A separable force with a repulsive part

(a) An s wave u(r), with u(0) = 0, has the energy ∫u′² − g(∫Au)² + h(∫Bu)², where A = e^(−r) + e^(−2r), B = e^(−2r), g = 36 and h = 24. Enclose its lowest energy E₀.
(b) As in (a), with h = 100.
(c) As in (a), with h = 200.

Bounds are rounded outwards (lower ones down, upper ones up), and the test's values are rounded towards 1. Gaps and percentages come from the rounded numbers as printed.

(a) Dropping both positive terms, E₀ ≥ −g∫A² = −36(1/2 + 1/3 + 1/3 + 1/4) = −51. To keep the kinetic energy, let [·, ·] be the form of the inverse of κ² − d²/dr², so that [e^(−ar), e^(−br)] = 1/((a + b)(a + κ)(b + κ)). By Cauchy–Schwarz, E₀ ≥ −κ² exactly when g([A, A] − [A, B]²/(1/h + [B, B])) ≤ 1.

Without the repulsion, κ = 6 passes, as g[A, A] = 36(1/98 + 1/168 + 1/168 + 1/256) = 2937/3136 ≤ 1. So E₀ ≥ −36.

At κ = 11/2, [A, A] = 2/169 + 4/585 + 4/585 + 1/225 = 1139/38025, [A, B] = 4/585 + 1/225 = 11/975 and [B, B] = 1/225. The test gives 36(1139/38025 − (11/975)²/(83/1800)) ≤ 0.979, so E₀ ≥ −121/4.

At κ = 5, [A, A] = 1/72 + 1/126 + 1/126 + 1/196 = 41/1176, [A, B] = 1/126 + 1/196 = 23/1764 and [B, B] = 1/196. The test gives 36(41/1176 − (23/1764)²/(55/1176)) ≥ 1.12, so E₀ < −25.

So −30.3 ≤ E₀ ≤ −25.0, a gap of 18% of the binding energy. Numerically (uncertified) E₀ ≈ −29.39. On the same scale the lower bounds −51.0, −36.0 and −30.3 miss it by 74%, 22% and 3.1%, and the upper by 15%.

(b) Dropping both positive terms, E₀ ≥ −g∫A² = −36(1/2 + 1/3 + 1/3 + 1/4) = −51.

Without the repulsion, κ = 6 passes, as g[A, A] = 36(1/98 + 1/168 + 1/168 + 1/256) = 2937/3136 ≤ 1. So E₀ ≥ −36.

At κ = 9/2, [A, A] = 2/121 + 4/429 + 4/429 + 1/169 = 2521/61347, [A, B] = 4/429 + 1/169 = 85/5577 and [B, B] = 1/169. The test gives 36(2521/61347 − (85/5577)²/(269/16900)) ≤ 0.955, so E₀ ≥ −81/4.

At κ = 4, [A, A] = 1/50 + 1/90 + 1/90 + 1/144 = 59/1200, [A, B] = 1/90 + 1/144 = 13/720 and [B, B] = 1/144. The test gives 36(59/1200 − (13/720)²/(61/3600)) ≥ 1.077, so E₀ < −16.

So −20.3 ≤ E₀ ≤ −16.0, a gap of 23% of the binding energy. Numerically (uncertified) E₀ ≈ −18.52. On the same scale the lower bounds −51.0, −36.0 and −20.3 miss it by 175%, 94% and 9.6%, and the upper by 14%.

(c) Dropping both positive terms, E₀ ≥ −g∫A² = −36(1/2 + 1/3 + 1/3 + 1/4) = −51.

Without the repulsion, κ = 6 passes, as g[A, A] = 36(1/98 + 1/168 + 1/168 + 1/256) = 2937/3136 ≤ 1. So E₀ ≥ −36.

At κ = 3, [A, A] = 1/32 + 1/60 + 1/60 + 1/100 = 179/2400, [A, B] = 1/60 + 1/100 = 2/75 and [B, B] = 1/100. The test gives 36(179/2400 − (2/75)²/(3/200)) ≤ 0.979, so E₀ ≥ −9.

At κ = 11/4, [A, A] = 8/225 + 16/855 + 16/855 + 4/361 = 2276/27075, [A, B] = 16/855 + 4/361 = 484/16245 and [B, B] = 4/361. The test gives 36(2276/27075 − (484/16245)²/(1161/72200)) ≥ 1.038, so E₀ < −121/16.

So −9.00 ≤ E₀ ≤ −7.56, a gap of 17% of the binding energy. Numerically (uncertified) E₀ ≈ −8.454. On the same scale the lower bounds −51.00, −36.00 and −9.00 miss it by 503%, 326% and 6.5%, and the upper by 11%.